Moment hierarchy for a compass-type model on the J₁–J₂ diamond lattice, K = (−1, −0.2)

Spins 1/2 with Pauli matrices σ = (X, Y, Z) sit on the infinite J₁–J₂ diamond lattice. Its 3D cell has two sites (A1, A2), and A2(1,0,0) is A2 shifted by (1,0,0) cells. Each cell's 16 bonds form two symmetry classes:
class 1, K₁ = −1: x-bonds A1–A2, A1–A2(1,0,0), A1–A2(0,1,0), A1–A2(0,0,−1) (first neighbours, making a connected net)
class 2, K₂ = −0.2: y-bonds A1–A1(1,0,0), A1–A1(0,1,0), A1–A1(0,0,1), A1–A1(1,−1,0), A1–A1(1,0,1), A1–A1(0,1,1), A2–A2(1,0,0), A2–A2(0,1,0), A2–A2(0,0,1), A2–A2(1,−1,0), A2–A2(1,0,1), A2–A2(0,1,1) (second neighbours, making separate nets)
H = Σ K σᵞᵢσᵞⱼ counts each bond once. Here γ is the bond's own axis. Bound the ground-state energy per site, e.

Bounds and proved ranges are rounded outwards (lower ends down, upper ends up), and a tiny safety margin can shift even round values. Gaps and percentages come from the printed numbers.

Let k₁, k₂ be the means of ⟨σᵞσᵞ⟩ over each class. Then e = −2k₁ − 1.2 k₂. Squares give a first bound. Products are symmetrized, so that anticommuting strings cancel, and a string outside H is bounded by ±1.
Call A1 site 0 and A2, A2(1,0,0), A2(0,1,0), A2(0,0,−1), A1(1,0,0), A1(−1,0,0), A1(0,1,0), A1(0,−1,0), A1(0,0,1), A1(0,0,−1), A1(1,−1,0), A1(−1,1,0), A1(1,0,1), A1(−1,0,−1), A1(0,1,1), A1(0,−1,−1) sites 1 to 16, with T₁ = X₀X₁+X₀X₂+X₀X₃+X₀X₄ and T₂ = Y₀Y₅+Y₀Y₆+Y₀Y₇+Y₀Y₈+Y₀Y₉+Y₀Y₁₀+Y₀Y₁₁+Y₀Y₁₂+Y₀Y₁₃+Y₀Y₁₄+Y₀Y₁₅+Y₀Y₁₆. For V = −4.67 + T₁ + 0.22 T₂,
  0 ≤ V² = 21.8089 − 9.34 T₁ − 2.0548 T₂ + T₁² + 0.44 T₁T₂ + 0.0484 T₂².
On average T₁ = 4k₁, T₂ = 12k₂, T₁² ≤ 16, T₁T₂ = 0 and T₂² ≤ 96 + 48k₂, so −37.36 k₁ − 22.3344 k₂ ≥ −42.4553.
Multiplying by 0.05353 gives e ≥ −2.27264 + R, with the remainder R = −0.00012 k₁ − 0.00444 k₂ (rounded away from zero). Since k₁ ≤ 1 and k₂ ≤ 1, R ≥ −0.00456. So e ≥ −2.2772.

Any state bounds e from above. These repeat a unit along the given cell vectors, perhaps with commuting or disjoint gates on top, so that interval arithmetic can evaluate them on the infinite lattice.
optimized unit | repeated by | e ≤
two unentangled spins | (1,0,0) (0,1,0) (0,0,1) | −2 + 10⁻⁶
two spins with 16 commuting gates exp(−iθSᶻSᶻ), one a bond, in local axes | (1,0,0) (0,1,0) (0,0,1) | −2.0166
one 16-site cluster | (2,0,0) (1,0,2) (1,−2,0) | −2.0058
one 16-site cluster joined by four 4-site gates | (2,0,0) (1,0,2) (1,−2,0) | −2.0078

The matrix ⟨P†Q⟩ over any list of operators is positive semidefinite in every state. A ground state averaged over symmetries keeps its energy, so entries can be equated under translations and 48 point operations, and many vanish or coincide by spin symmetries and time reversal. Optimizing over the remaining entries, or moments, is a semidefinite program, whose dual certificate is verified in interval arithmetic. The list is centred on A1, with 1 included, and reach is the sum of an operator's sites' distances from the centre, in bonds. For example, with A1, A2, A1(1,0,0), A2(1,0,0) as sites 0 to 3, the matrix's real part includes
P \ Q | X₀ | X₁ | X₃ | iZ₀Y₂
X₀ | 1 | k₁ | k₁ | k₂
X₁ | k₁ | 1 | ⟨X₁X₃⟩ | 0
X₃ | k₁ | ⟨X₁X₃⟩ | 1 | 0
iZ₀Y₂ | k₂ | 0 | 0 | 1

rung | operators added (how many) | moments | e ≥ | relative gap to −2.0166 | uncertified k₁, k₂ | seconds
1 | X, Y, Z to reach 1 (51); H's own bond strings to reach 1 (16) | 15 | −2.1928 | 8.7% | 0.86, 0.39 | <0.1
2 | X, Y, Z to reach 2 (249); H's own bond strings to reach 2 (58) | 115 | −2.1928 | 8.7% | 0.86, 0.39 | 0.2
3 | other Pauli strings on bonds to reach 2 (464) | 628 | −2.0210 | 0.22% | 0.99, 0.04 | 1
4 | X, Y, Z to reach 3 (717) | 720 | −2.0198 | 0.16% | 0.99, 0.04 | 4

Starting from rung 3's −2.0210, each group of operators is either dropped or extended by one shell, and the extensions' gains were used to choose rung 4:
operators | e ≥ if dropped | next reach (how many) | moments | e ≥ if extended
X, Y, Z | −2.0278 | 3 (717) | 720 | −2.0198
H's own bond strings | −2.0210 | 3 (214) | 1015 | −2.0210
other Pauli strings on bonds | −2.1928 | 3 (1712) | 2567 | −2.0199
Dropping other Pauli strings on bonds costs most, 0.1718 or 3905% of that rung's gap.

Rung 4 raises the −2.2772 worked out above to −2.0198, with a separate certificate that isn't printed. So −2.0198 ≤ e ≤ −2.0166, which is 0.0166 to 0.0198 below the unentangled state's −2. Minimizing and maximizing a mean under rung 3 and e ≤ −2.0166 bounds it too.
symmetry-averaged mean | rung 4, uncertified | best trial state | proved range
k₁ | 0.988 | 0.991 | 0.968 to 0.997
k₂ | 0.037 | 0.029 | 0.020 to 0.068

At other values of K₂, rung 3 and a state with commuting gates, its repeating unit and angles chosen afresh for each row, give these bounds, beside the rung's uncertified means:
K₂ | e ≥ | e ≤ | relative gap | k₁ | k₂
−0.8 | −4.8570 | −4.8523 | 0.097% | 0.06 | 0.99
−0.6 | −3.6768 | −3.6700 | 0.19% | 0.08 | 0.98
−0.4 | −2.5208 | −2.5061 | 0.59% | 0.14 | 0.94
0 | −2.0001 | −1.9999 | 0.010% | 1.00 | 0.00
0.2 | −2.0160 | −2.0136 | 0.12% | 0.99 | −0.03
0.6 | −2.1406 | −2.1036 | 1.8% | 0.93 | −0.08